A Delsarte–Yudin test of an eigenspace embedding of the Clebsch graph with all antipodes as a ground state of 1/r² on S⁹

N = 32 classical particles lie on the unit sphere in ℝ¹⁰, and r is the chord between two. The energy E sums 1/r² over all 496 pairs, and E₀ is its minimum. The candidate is the vertices of the Clebsch graph, which is distance-regular with intersection array {5, 4; 1, 2}, projected on the eigenspace 1 of its adjacency matrix and normalized, together with their negatives.

Bounds are rounded outwards (lower ones down, upper ones up). Unlike other decimals, differences from a bound (also as percentages) use its printed value.

A vertex has 5, 10 others at graph distances 1, 2. The eigenvalue equation for the inner products t_i at distance i reads 5t₁ = 1, 1 + 4t₂ = t₁, so they are 1/5, −1/5. Their squares sum to 8/5 over all vertices, which confirms the dimension 16/(8/5) = 10. The negatives repeat each count with the opposite sign.

With t = x·y = 1 − r²/2, a pair has f(t) = 1/(2 − 2t). The zonal polynomials of S⁹ are P₁ = t, P₂ = (10t² − 1)/9, P₃ = (4t³ − t)/3, P₄ = (56t⁴ − 24t² + 1)/33, … Decimals are calculated from unrounded values, and then rounded.
t | partners n | f | P₂ | P₃ | P₄
−1 | 1 | 1/4 | 1 | −1 | 1
−1/5 | 15 | 5/12 | −1/15 | 7/125 | 27/6875
1/5 | 15 | 5/8 | −1/15 | −7/125 | 27/6875
So E/N = ½ Σ n f = 127/16. The candidate's structure factors S_k = 1 + Σ n P_k are S₁ = 0, S₂ = 0, S₃ = 0, S₄ = 2912/1375, so it's a 3-design. Any configuration's S_k are sums of squares, and for h = Σ c_k P_k,
2E/N = 32c₀ − h(1) + Σ n (f − h) + Σ_(k≥1) c_k S_k.
A bound needs h ≤ f and c₁, c₂, … ≥ 0.

Interpolating f at its own −1, −1/5, −1/5, 1/5, 1/5 gives Newton coefficients 1/4, 5/24, 25/144, 125/576, 625/2304, and h = 3431/6144 + (325/512) P₁ + (2055/3584) P₂ + (625/1536) P₃ + (6875/43008) P₄. It proves E₀/N ≥ 7.7682, and misses the candidate by (c₄S₄)/2 ≈ 0.169.

In an ideal 3-design, the 31 partners would have Σt = −1, Σt² = 11/5, Σt³ = −1. Gauss quadrature puts them at the roots of 35t² + 15t − 2, that is at −0.5353, 0.1067, with weights 6.71, 24.29. Let h touch f nearby. The divided differences of f at −5/9, −5/9, 1/9, 1/9 are
order 0: 9/28, 9/28, 9/16, 9/16
order 1: 81/392, 81/224, 81/128
order 2: 729/3136, 729/1792
order 3: 6561/25088
Newton's products expand as
t + 5/9 = 5/9 + P₁
(t + 5/9)² = 331/810 + (10/9) P₁ + (9/10) P₂
(t + 5/9)²(t − 1/9) = 479/7290 + (47/108) P₁ + (9/10) P₂ + (3/4) P₃
So h = 137583/250880 + (58077/100352) P₁ + (111537/250880) P₂ + (19683/100352) P₃. The slack f − h = (6561/25088)(t + 5/9)²(t − 1/9)²/(1 − t) is nonnegative on [−1, 1). Hence E₀/N ≥ (32c₀ − h(1))/2 = (32 × 137583/250880 − 99/56)/2, and
7.8904 ≤ E₀/N ≤ 7.9375.

These bounds differ by 0.0471, which is 5.1% of the 0.920 saved over random positions. Of the slack, 33.9% comes from t = −1, 42.6% from t = −1/5 and 23.5% from t = 1/5. The candidate is not a ground state: numerical descent reaches a verified E/N ≤ 7.9063, which is below the candidate's E/N by 0.0312, or 66% of the gap. So 7.8904 ≤ E₀/N ≤ 7.9063.

Lower degrees give 7.50 (degree 1, contacts at −0.032) and 7.78 (degree 2, contacts at −1, 0.04).